Quantum energy of scalar vibrations on a two-dimensional net with coordination 4, 6 and 8 at T = 1/4

The infinite net has sites A, B, C and D in each cell (r₁,r₂). The bonds are A–A(0,1), A–B, A–D(−1,0), B–B(0,1), B–C, B–C(0,−1), B–C(0,1), C–C(0,1), C–D, C–D(0,−1), C–D(0,1), D–D(0,1) and their translates, where a bare letter means cell 0. Each site has one displacement u, with mass 1. Bonds have energy ½κ(u − u′)², with κ = 1 on every bond. With ħ and Boltzmann's constant 1, bound W, the excess of the quantum over the classical mean energy per mode.

Bounds are rounded outwards (lower ones down, upper ones up), and the gaps between them come from the printed numbers.

W is the mean of g = T(y coth y − 1), y = 2√x, over the eigenvalues x = ω² of D, the matrix of force constants. As a sum of 2Tx/(x + ν²) over Matsubara frequencies ν, g(x) has derivatives of alternating sign. The absolute entries of D map the site weights (1, 2, 3, 2) to (10, 26, 42, 26), at most 14 times as much, so x ≤ 14.

Summing the squares in a row of Dᵏ gives the diagonal of D²ᵏ.
At A, D²: 4² + 4×1² = 20; D⁴: 20² + 2×10² + 2×8² + 4×2² + 8×1² = 752; D⁶: 116² + 2×87² + 2×57² + 4×28² + 4×15² + 4×12² + 4×4² + 6×3² + 4×2² + 6×1² = 39844; D⁸: 752² + 2×736² + 2×412² + 4×292² + 4×180² + 2×114² + 2×104² + 4×76² + 4×60² + 2×56² + 4×32² + 6×16² + 8×8² + 4×4² + 2×3² + 4×2² + 6×1² = 2556688.
At B and D, D²: 6² + 6×1² = 42; D⁴: 42² + 2×12² + 4×10² + 3² + 8×2² + 3×1² = 2496; D⁶: 316² + 2×128² + 87² + 2×86² + 85² + 48² + 2×33² + 2×32² + 4×28² + 16² + 2×14² + 2×5² + 4×4² + 5×3² + 2×2² + 5×1² = 172696.
At C, D²: 8² + 8×1² = 72; D⁴: 72² + 6×12² + 2×10² + 2×3² + 4×2² + 6×1² = 6288; D⁶: 668² + 2×131² + 4×128² + 2×85² + 2×56² + 4×33² + 4×15² + 2×12² + 2×7² + 4×5² + 4×3² + 6×1² = 572588.

For k = 0, 1, …, the moments mₖ = ⟨xᵏ⟩ begin 1, 6, 44, 354, 3008, 26496, 239456, 2206756. The means of (14 − x)xᵏ begin 8, 40, 262, 1948, 15616, 131488.

A Gauss, Radau or Lobatto rule replaces the spectrum by a few weighted nodes with the same moments up to order K, fixing none, one or both ends of x's range as nodes. The others are the roots of a polynomial that is orthogonal under the weight which vanishes at those ends. The rule integrates a Hermite interpolant of g, whose remainder has one sign, so rules with a node at 0 give lower bounds and the others upper bounds.
K = 1: Lobatto gives (4/7) g(0) + (3/7) g(14), so W ≥ 0.694.
   Gauss gives g(6), so W ≤ 0.975.
K = 2: Radau gives (2/11) g(0) + (9/11) g(22/3), so W ≥ 0.903.
   Radau gives (8/9) g(5) + (1/9) g(14) ≈ 0.772 + 0.180, so W ≤ 0.952.
K = 3: Lobatto gives (124/917) g(0) + 0.8197 g(131/20) + (47/1043) g(14) ≈ 0 + 0.844 + 0.073, so W ≥ 0.917.
   Gauss, from the roots of 4x² − 45x + 94, gives 0.4343 g((45 − √521)/8) + 0.5657 g((45 + √521)/8) ≈ 0.2539 + 0.6822, so W ≤ 0.937.
K = 4: Radau, from the roots of 47x² − 618x + 1759, gives (119/1759) g(0) + 0.493104 g(4.16654) + 0.439244 g(8.98239) ≈ 0 + 0.380275 + 0.548418, so W ≥ 0.9286.
   Radau, from the roots of 124x² − 1276x + 2319, gives 0.36146 g(2.3575) + 0.62495 g(7.9328) + (119/8759) g(14) ≈ 0.18833 + 0.72388 + 0.02202, so W ≤ 0.9343.
K = 5: Lobatto, from the roots of 773x² − 9522x + 24724, gives 0.05616 g(0) + 0.4392 g(3.720) + 0.4996 g(8.598) + 0.005022 g(14) ≈ 0 + 0.3141 + 0.6076 + 0.0081, so W ≥ 0.9298.
   Gauss, from the roots of 119x³ − 1950x² + 8788x − 9054, gives 0.20034 g(1.4625) + 0.46781 g(5.5489) + 0.331854 g(9.37507) ≈ 0.07299 + 0.43413 + 0.42509, so W ≤ 0.9323.
K = 6: Radau, from the roots of 1509x³ − 28496x² + 160992x − 255856, gives 0.0372944 g(0) + 0.284165 g(2.68051) + 0.423164 g(6.55764) + 0.255377 g(9.64588) ≈ 0 + 0.16225 + 0.43606 + 0.33273, so W ≥ 0.93104.
   Radau, from the roots of 9719x³ − 149318x² + 615420x − 553512, gives 0.16677 g(1.2450) + 0.4409 g(5.037) + 0.3906 g(9.081) + 0.001746 g(14) ≈ 0.05352 + 0.38466 + 0.49089 + 0.00283, so W ≤ 0.93190.

Gaps are relative to the last row's midpoint, W ≈ 0.931, and some odd K are skipped.
K | W ≥ | W ≤ | gap/W
6 | 0.93104 | 0.93190 | 0.092%
7 | 0.93122 | 0.93160 | 0.041%
8 | 0.93140 | 0.93155 | 0.016%
10 | 0.931459 | 0.931481 | 0.0024%
12 | 0.9314679 | 0.9314712 | 0.00035%
14 | 0.93146910 | 0.93146960 | 5.4×10⁻⁵%
These rules and 20 exact moments took 0.1 s. The Wigner–Kirkwood series begins 2 − 176/45 + 3776/315 − 192512/4725 ≈ −30.67, with growing terms. Over a range of T, K = 8 gives:
T | W ≥ | W ≤
1 | 0.448558 | 0.448559
1/2 | 0.716058 | 0.716060
1/4 | 0.93140 | 0.93155
1/8 | 1.0523 | 1.0537
1/16 | 1.1133 | 1.1161

Taking diagonal elements on C alone, with moments 1, 8, 72, 668, 6288, 59768, …, bounds its kinetic energy per coordinate: 0.68826968 ≤ ⟨p²/2m⟩ ≤ 0.68826988, where classically it is 1/8.